Quantum bond vibrations in a C₁₆H₁₂²⁻ skeleton with two five-membered rings and one six-membered ring

In a Su–Schrieffer–Heeger model without Coulomb terms, 18 π electrons in all, each of spin ½, move on 16 carbon atoms, bonded along 1–2–3–4–5–6–7–8–9–10–11–12–8, 3–16–7, 10–15–14–13–11. The one-electron matrix h has −t on each of the 18 bonds, and each t is the coordinate of its own untruncated oscillator, with the potential (t − 1)²/κ and the quantum ω. In units of an unstrained bond's hopping, κ = 0.8 and ω = 0.05. Enclose the ground energy E, counted from the free oscillators' zero-point energy.

Bounds are rounded outwards (lower ones down, upper ones up), and both terms of a bond's energy are rounded so as to lower it. The tables' gaps come from the printed numbers.

At t = 1, det(x + h) = x(x − 1)²(x + 2)(x¹² − 15x¹⁰ − 2x⁹ + 83x⁸ + 20x⁷ − 209x⁶ − 64x⁵ + 239x⁴ + 74x³ − 108x² − 22x + 16). The occupied Hückel levels are −2.438, −2.160, −1.669, −1.319, −1.000, −1.000, −0.672, −0.380, 0, which before rounding give −21.278. A Lewis structure that doubles 1–2, 3–16, 4–5, 6–7, 8–9, 10–15, 11–12, at t = 1.8, gives E ≤ −7·2.8 = −19.6.

At any geometry the electrons' energy is at least −tr|X| + 2μ, with X = h − μ, and tr|X| ≤ tr(A + XA⁻¹X)/2 for every matrix A > 0. That is quadratic in the t's, so H lies above a set of softened harmonic oscillators. For μ = 0 and a diagonal A, each atom adds −A/2. A bond gains −ct², with c the mean of 1/A on its two atoms, and its ground energy is −c/(1 − κc) + (ω/2)(√(1 − κc) − 1).
A = 2.3, as in McClelland's bound, gives E ≥ −16·1.15 − 18(0.6667 + 0.0049) = −30.4888. Better, take A = 1.7 on the one atom with one bond, 2.2 on the ten atoms with two bonds and 2.6 on the five atoms with three bonds:
one bond of type 1–2: c = 195/374, 1 − κc = 109/187, energy −0.8945 − 0.006
four bonds of type 2–2: c = 5/11, 1 − κc = 7/11, energy −0.7143 − 0.0051
eleven bonds of type 2–3: c = 60/143, 1 − κc = 95/143, energy −0.6316 − 0.0047
two bonds of type 3–3: c = 5/13, 1 − κc = 9/13, energy −0.5556 − 0.0042
So E ≥ −(1·1.7 + 10·2.2 + 5·2.6)/2 − 1·0.9005 − 4·0.7194 − 11·0.6363 − 2·0.5598 = −30.247.

From above, relaxing the bonds to t = 1 + κp, with p the bond order, moves the levels to −3.52, −3.19, −2.42, −2.04, −1.52, −1.42, −1.18, −0.61, 0, at an elastic cost of 5.268. From the unrounded levels, that determinant gives E ≤ −26.518, and mixing in states with one phonon and one electron–hole pair gives E ≤ −26.548 (30 ms). The unrounded levels' HOMO–LUMO gap goes from 0.660 to 1.161. The tables give upper minus lower bound relative to the upper bound's gain over Hückel, here 5.270. The choice A = |X|, with μ at the Fermi level, makes the inequality exact at one geometry. At the relaxed one its diagonal is 1.66, 2.07, 2.31, 1.97, 2.06, 1.97, 2.30, 2.33, 1.86, 2.35, 2.35, 1.86, 1.91, 2.09, 1.91, 1.94. The first two rows are worked above, and each later bound is a separate certificate with a full matrix A.
A | E ≥ | gap
a number | −30.4888 | 75%
by number of bonds | −30.247 | 70%
|X| with every t ≈ 1.47 | −27.230 | 13%
|X| at the relaxed geometry | −26.660 | 2.1%
optimized (0.1 s) | −26.659 | 2.1%

At the relaxed geometry the comparison potential touches the true one and is convex, so for classical nuclei that geometry is the global minimum (to 10⁻⁶ in energy). The optimized A leaves frequencies of 0.56 to 0.83 times ω. Against the determinant it loses 0.141, 1.1% of that in the potential's minimum and 98.9% in zero-point energy, while the phonon admixture gains 0.030. Uncertified:
bonds | Hückel p | relaxed t | mean t in the lower bound
1–2 | 0.91 | 1.75 | 1.75
2–3 | 0.40 | 1.26 | 1.27
3–4 | 0.60 | 1.50 | 1.49
3–16, 7–16 | 0.62 | 1.51 | 1.51
4–5, 5–6 | 0.67 | 1.54 | 1.53
6–7 | 0.61 | 1.50 | 1.49
7–8 | 0.38 | 1.26 | 1.27
8–9, 8–12 | 0.60 | 1.49 | 1.49
9–10, 11–12 | 0.54 | 1.43 | 1.43
10–11 | 0.52 | 1.42 | 1.42
10–15, 11–13 | 0.52 | 1.41 | 1.41
13–14, 14–15 | 0.65 | 1.52 | 1.52

one change | range of relaxed t | E ≥, relaxed A | E ≥, optimized A | E ≤ | gap
ω = 0.03 | as above | −26.604 | −26.603 | −26.536 | 1.3%
ω = 0.3 | as above | −27.367 | −27.320 | −26.682 | 12%
ω = 0.5 | as above | −27.933 | −27.817 | −26.773 | 19%
ω = 1 | as above | −29.347 | −28.975 | −26.954 | 36%
κ = 0.1 | 1.04 to 1.09 | −21.952 | −21.952 | −21.934 | 2.7%
κ = 0.2 | 1.07 to 1.18 | −22.625 | −22.625 | −22.592 | 2.5%
κ = 0.3 | 1.11 to 1.28 | −23.298 | −23.297 | −23.250 | 2.4%
κ = 1.2 | 1.36 to 2.14 | −29.354 | −29.351 | −29.197 | 1.9%
κ = 1.5 | 1.42 to 2.44 | −31.381 | −31.374 | −31.187 | 1.9%